Replacing the long-range repulsion in a 12-dot piece of the triangular lattice by a short-range lower bound

The dots, with one orbital each, lie on a triangular grid:

   1       2   3
 4   5   6       7
       8   9  10
    11  12

The 17 nearest-neighbour bonds are 2–3, 4–5–6, 8–9–10, 11–12, 1–4, 1–5, 2–6, 3–7, 5–8, 6–8, 6–9, 7–10, 8–11, 8–12 and 9–12. The Hamiltonian is H = −t Σ hᵢⱼ + U Σ nᵢ↑nᵢ↓ + Σ Vᵢⱼnᵢnⱼ, where hᵢⱼ = Σσ (c†ᵢσ cⱼσ + h.c.) hops along a bond. Here t = 1 and U = 4, so energies are in units of t. The last sum has each pair of dots once. At r spacings apart, Vᵢⱼ is 2/r rounded to 0.01.

E₀ is the lowest energy of this finite extended Hubbard model with three electrons. How much of the repulsion can a short-range model keep, while staying below it as an operator?

Bounds are rounded outwards (lower ones down, upper ones up), and the uniform repulsion W is rounded down. Errors come from the printed numbers.

Up to one-body terms the repulsion is ½Σᵢⱼ Vᵢⱼnᵢnⱼ, with Vᵢᵢ = U. Some of its rows are:
dot 1: 4.00, 1.00, 0.67, 2.00, 2.00, 1.15, 0.55, 1.00, 0.76, 0.58, 0.76, 0.67
dot 2: 1.00, 4.00, 2.00, 0.76, 1.15, 2.00, 1.15, 1.00, 1.15, 1.00, 0.67, 0.76
dot 3: 0.67, 2.00, 4.00, 0.55, 0.76, 1.15, 2.00, 0.76, 1.00, 1.15, 0.55, 0.67
dot 4: 2.00, 0.76, 0.55, 4.00, 2.00, 1.00, 0.50, 1.15, 0.76, 0.55, 1.00, 0.76
dot 5: 2.00, 1.15, 0.76, 2.00, 4.00, 2.00, 0.67, 2.00, 1.15, 0.76, 1.15, 1.00
dot 6: 1.15, 2.00, 1.15, 1.00, 2.00, 4.00, 1.00, 2.00, 2.00, 1.15, 1.00, 1.15

Put xᵢ = nᵢ − ρᵢ, with ρ = (0.2, 0.11, 0.32, 0.21, 0.34, 0.24, 0.35, 0.4, 0.26, 0.16, 0.16, 0.25) rounded from the density of H's numerical ground state, so that Σxᵢ = 0; all eigenvalues below are on such neutral vectors. If V − W is positive semidefinite on them, dropping ½x·(V − W)x can only lower the energy. This is Onsager's argument, and it leaves the repulsion W and a one-body potential. The simpler model's ground state, tried in the full H, also gives an upper bound. A uniform on-site W can be as large as V's least eigenvalue, 1.163, whose charge pattern is (0.09, −0.27, 0.22, 0.11, −0.37, 0.45, −0.24, 0.20, −0.53, 0.31, −0.15, 0.19). With W = 1.16, the dropped term's mean in H's numerical ground state is spread over V's eigenvectors as follows.

eigenvalue v | ⟨x²⟩ along it | ½(v − 1.16)⟨x²⟩
1.163 | 0.2522 | 0.0004
1.380 | 0.2978 | 0.033
1.569 | 0.2594 | 0.053
1.621 | 0.2769 | 0.064
1.967 | 0.2120 | 0.086
2.035 | 0.1968 | 0.086
2.418 | 0.2594 | 0.163
3.375 | 0.1876 | 0.208
3.803 | 0.1725 | 0.228
5.474 | 0.1214 | 0.262
6.290 | 0.0694 | 0.178

A small semidefinite program then chooses, for each of three ranges, a W that is positive semidefinite on neutral vectors and makes that mean nearly least, and V − W ⪰ 0 is checked exactly after rounding. The longest-ranged W is not shown. The table has each entry where some W isn't 0.

dot or pair | V | W on-site | W up to one bond
1 | 4.00 | 1.93 | 3.19
2 | 4.00 | 0.66 | 2.22
3 | 4.00 | 1.73 | 2.83
4 | 4.00 | 1.86 | 2.96
5 | 4.00 | 1.14 | 2.69
6 | 4.00 | 1.27 | 2.27
7 | 4.00 | 1.22 | 2.66
8 | 4.00 | 1.40 | 2.46
9 | 4.00 | 0.53 | 2.37
10 | 4.00 | 1.43 | 2.31
11 | 4.00 | 1.51 | 2.68
12 | 4.00 | 1.77 | 2.81
1–4 | 2.00 | 0 | 1.18
1–5 | 2.00 | 0 | 1.02
2–3 | 2.00 | 0 | 0.75
2–6 | 2.00 | 0 | 0.46
3–7 | 2.00 | 0 | 0.84
4–5 | 2.00 | 0 | 0.97
5–6 | 2.00 | 0 | 0.64
5–8 | 2.00 | 0 | 0.65
6–8 | 2.00 | 0 | 0.65
6–9 | 2.00 | 0 | 0.71
7–10 | 2.00 | 0 | 0.65
8–9 | 2.00 | 0 | 0.68
8–11 | 2.00 | 0 | 0.66
8–12 | 2.00 | 0 | 0.75
9–10 | 2.00 | 0 | 0.60
9–12 | 2.00 | 0 | 0.74
11–12 | 2.00 | 0 | 0.99

Each interacting model's energy is certified by Cholesky factorization in every spin sector, in about 0.05 s. The best determinant found gives −4.788, which is 0.151 above the last row's upper bound. Errors are measured from that bound, as shares of this correlation energy.

W | largest eigenvalue of V − W | dropped term's mean in H's state | Σ⟨nᵢ↑nᵢ↓⟩ in the simpler model | E₀ ≥ | E₀ ≤ | lower bound's error
none (Hartree) | 6.29 | 2.698 | 0.19 | −8.010 | −4.391 | 2034%
uniform on-site | 5.13 | 1.361 | 0.13 | −6.497 | −4.629 | 1032%
on-site | 4.85 | 1.113 | 0.12 | −6.213 | −4.738 | 844%
up to one bond | 2.10 | 0.262 | 0.08 | −5.223 | −4.910 | 188%
up to two bonds | 1.56 | 0.133 | 0.07 | −5.079 | −4.931 | 93%
all of V | 0.00 | 0.000 | 0.07 | −4.940 | −4.939 | –

Cutting V off in the fluctuations x, while keeping the one-body potential, isn't safe. Taking U alone or U and the bonds' Vᵢⱼ as W leaves least eigenvalues of −2.84 and −3.01 in V − W, and gives energies of about −3.082 and −4.589, both above E₀.